Uncertainty principles compared for a linear-plus-cubic potential in two dimensions

(a) A particle in two dimensions has H = −∇² + V with V = r³/4 − r/4 (ħ²/2m = 1). E₀ is its lowest energy. Find which inequalities for the kinetic energy T bound E₀, and how well.
(b) As in (a), with V = r³/4 − r/2.

Bounds are rounded outwards (lower ones down, upper ones up). Gaps and percentages come from the rounded numbers as printed.

(a) The ground state has no node, so work among radial states. Here ∇²ψ = ψ″ + ψ′/r, with weight r.

The radial field r^q has divergence (q + 1)r^(q − 1), so Cauchy–Schwarz gives 4T⟨r^(2q)⟩ ≥ (q + 1)²⟨r^(q − 1)⟩². The power means ⟨r^k⟩^(1/k) grow with k.

Hardy, q = −1. T ≥ 0, so H ≥ U = r³/4 − r/4, and
  U + 7/72 = r³/4 − r/4 + 7/72 = (r − 3/5)²(r/4 + 12/55) + (9/110)(r − 43/90)² ≥ 0
gives E₀ ≥ −7/72 > −0.098.

Coulomb, q = 0. With s = 1/⟨1/r⟩, T ≥ 1/(4s²). But ⟨r⟩ ≥ s points the wrong way for −r/4, so the minimum of s³/4 − s/4 + 1/(4s²), about 0.2500, is not shown to be a bound.

Heisenberg, q = 1. With s = √⟨r²⟩, T ≥ 1/s², while ⟨r³⟩ ≥ s³ and ⟨r⟩ ≤ s. So ⟨H⟩ ≥ F = s³/4 − s/4 + 1/s², and
  s²(F − 4/5) = s⁵/4 − s³/4 − 4s²/5 + 1 = s(s − 5/4)²(s²/4 + 5s/8 + 59/64) + (169/320)(s − 11/8)² + 61s/5120 + 31/20480 ≥ 0
gives E₀ ≥ 4/5 = 0.8.

Upper bound. The mean energy of any trial state is at least E₀. The state ψ = e^(−a²r²/2) has ⟨rⁿ⁺²⟩/⟨rⁿ⟩ = (n + 2)/(2a²) and ⟨r⟩ = √π/(2a), and kinetic energy a². So ⟨H⟩ = a² + 3√π/(16a³) − √π/(8a), which has a minimum near a = 0.841, and a = 5/6 gives E₀ ≤ 25/36 + 81√π/250 − 3√π/20 = 25/36 + 87√π/500 < 1.003.

So 0.800 ≤ E₀ ≤ 1.003, a gap of 19% of the zero-point energy (1.09). Numerically (uncertified) E₀ ≈ 0.9934. On the same scale the lower bounds −0.098 and 0.800 miss it by 100% and 18%, and the upper by 0.88%.

(b) Hardy, q = −1. T ≥ 0, so H ≥ U = r³/4 − r/2, and
  U + 11/40 = r³/4 − r/2 + 11/40 = (r − 4/5)²(r/4 + 11/30) + (1/30)(r − 11/10)² ≥ 0
gives E₀ ≥ −11/40 = −0.275.

Coulomb, q = 0. With s = 1/⟨1/r⟩, T ≥ 1/(4s²). But ⟨r⟩ ≥ s points the wrong way for −r/2, so the minimum of s³/4 − s/2 + 1/(4s²), about −0.01083, is not shown to be a bound.

Heisenberg, q = 1. With s = √⟨r²⟩, T ≥ 1/s², while ⟨r³⟩ ≥ s³ and ⟨r⟩ ≤ s. So ⟨H⟩ ≥ F = s³/4 − s/2 + 1/s², and
  s²(F − 13/27) = s⁵/4 − s³/2 − 13s²/27 + 1 = (s − 4/3)²(s³/4 + 2s²/3 + 5s/6 + 5/9) + 1/81 ≥ 0
gives E₀ ≥ 13/27 > 0.481.

Upper bound. The state ψ = e^(−a²r²/2) has ⟨rⁿ⁺²⟩/⟨rⁿ⟩ = (n + 2)/(2a²) and ⟨r⟩ = √π/(2a), and kinetic energy a². So ⟨H⟩ = a² + 3√π/(16a³) − √π/(4a), which has a minimum near a = 0.812, and a = 4/5 gives E₀ ≤ 16/25 + 375√π/1024 − 5√π/16 < 0.736.

So 0.481 ≤ E₀ ≤ 0.736, a gap of 26% of the zero-point energy (0.992). Numerically (uncertified) E₀ ≈ 0.7195. On the same scale the lower bounds −0.275 and 0.481 miss it by 100% and 24%, and the upper by 1.7%.